A wire network of six cells at flux 1/8 per square

· · 1 2 3
4 5 6 · ·

Equal digits mark the unit squares of one cell, and thin wires follow the cells' outlines. With f = 1/8 flux quanta per square, bound the lowest eigenvalue λ of (−i d/ds − a)², where a is the vector potential along a wire and junctions are Kirchhoff. In a superconductor, λ sets the Little–Parks shift of Tc.

Bounds are rounded outwards (lower ones down, upper ones up). Percentages come from the printed bounds.

From the picture's lower left corner, the junctions are at A(3, 2), B(4, 2), C(1, 1), D(2, 1), E(3, 1), F(4, 1), G(1, 0), H(2, 0). A ring of length P whose flux is δ from an integer costs at least (2πδ/P)². Share out each wire's kinetic energy among rings:

cells enclosed | wires | P | flux | level | share | share×level ≥
1 | AD AE DE | 4 | 1/8 | π²/256 | 1/2 | 0.0192
3 | BF BF′ | 4 | 1/8 | π²/256 | 1/2 | 0.0192
4 | CG CG′ | 4 | 1/8 | π²/256 | 1/2 | 0.0192
2, 3 | AB AE BF′ EF | 6 | 1/4 | π²/144 | 1/2 | 0.0342
4, 5 | CD CG′ DH GH | 6 | 1/4 | π²/144 | 1/2 | 0.0342
5, 6 | CD CG DE EH GH | 6 | 1/4 | π²/144 | 1/2 | 0.0342
1, 2, 6 | AB AD BF DH EF EH | 8 | 3/8 | 9π²/1024 | 1/2 | 0.0433

No wire's shares may exceed 1 in all, and each wire collects share×level from every ring through it. The phase θ is for later.

wire | cells beside it | ℓ | θ = 2πf∫x dy | share used | cost per probability
AB | 2 | 1 | 0 | 1 | 0.0342 + 0.0433 = 0.0775
AD | 1 | 2 | −π/2 | 1 | 0.0192 + 0.0433 = 0.0625
AE | 1, 2 | 1 | −3π/4 | 1 | 0.0192 + 0.0342 = 0.0534
BF | 2, 3 | 1 | −π | 1 | 0.0192 + 0.0433 = 0.0625
BF′ | 3 | 3 | −5π/4 | 1 | 0.0192 + 0.0342 = 0.0534
CD | 5 | 1 | 0 | 1 | 0.0342 + 0.0342 = 0.0684
CG | 4, 5 | 1 | −π/4 | 1 | 0.0192 + 0.0342 = 0.0534
CG′ | 4 | 3 | 0 | 1 | 0.0192 + 0.0342 = 0.0534
DE | 1, 6 | 1 | 0 | 1 | 0.0192 + 0.0342 = 0.0534
DH | 5, 6 | 1 | −π/2 | 1 | 0.0342 + 0.0433 = 0.0775
EF | 2 | 1 | 0 | 1 | 0.0342 + 0.0433 = 0.0775
EH | 6 | 2 | −3π/4 | 1 | 0.0342 + 0.0433 = 0.0775
GH | 5 | 1 | 0 | 1 | 0.0342 + 0.0342 = 0.0684

The cheapest wire bounds the whole, so λ ≥ 0.0534, set by AE, BF′, CG, CG′ and DE. From above, London's trial state has constant modulus. If its phase winds (0, 0, 0, 0, 0, 0) times around the cells, its loop currents 2πj obey Kirchhoff's equations, with lengths as resistances and winding − flux as the source:

4j₁ − j₂ − j₆ = −1/8
−j₁ + 4j₂ − j₃ = −1/8
−j₂ + 4j₃ = −1/8
4j₄ − j₅ = −1/8
−j₄ + 4j₅ − j₆ = −1/8
−j₁ − j₅ + 4j₆ = −1/8

Thus j = (−20, −19, −15, −15, −19, −20)/328, and Σj×(right side) = 27/656. Times 4π², over the total length 19, this gives λ ≤ 0.08552. The windings (0, 0, 0, 0, 0, 1) give the next-lowest value, 0.4318.

Solving on each wire gives an exact count. The levels below k² number Σ⌊kℓ/π⌋ plus the negative pivots of the Hermitian matrix with diagonal Σ cot kℓ and off-diagonals −Σexp(iθ)/sin kℓ.

Here every kℓ is below π, so only the pivots count.

k | pivots, A to H | count
0.2913 | 8.19, 6.03, 7.51, 9.41, 7.79, 1.80, 4.06, 0.0022 | 0
0.2914 | 8.19, 6.02, 7.50, 9.40, 7.78, 1.80, 4.06, −0.0018 | 1

The count gives 0.084855 ≤ λ ≤ 0.084914. The rings reach 63% of that upper bound, and London's exceeds it by 0.71%.

The three methods at this and other fields:

flux f | rings' bound, best shares | λ | London's bound | windings
1/20 | 0.00910 | 0.0136 to 0.0137 | 0.0137 | (0, 0, 0, 0, 0, 0)
1/10 | 0.0363 | 0.0544 to 0.0545 | 0.0548 | (0, 0, 0, 0, 0, 0)
1/8 | 0.0566 | 0.084855 to 0.084914 | 0.0856 | (0, 0, 0, 0, 0, 0)
1/5 | 0.137 | 0.213 to 0.214 | 0.219 | (0, 0, 0, 0, 0, 0)
3/10 | 0.175 | 0.376 to 0.377 | 0.485 | (0, 0, 0, 0, 0, 1)
2/5 | 0.213 | 0.469 to 0.470 | 0.552 | (0, 1, 0, 0, 1, 0)
1/2 | 0.308 | 0.469 to 0.470 | 0.557 | (0, 1, 0, 1, 0, 1)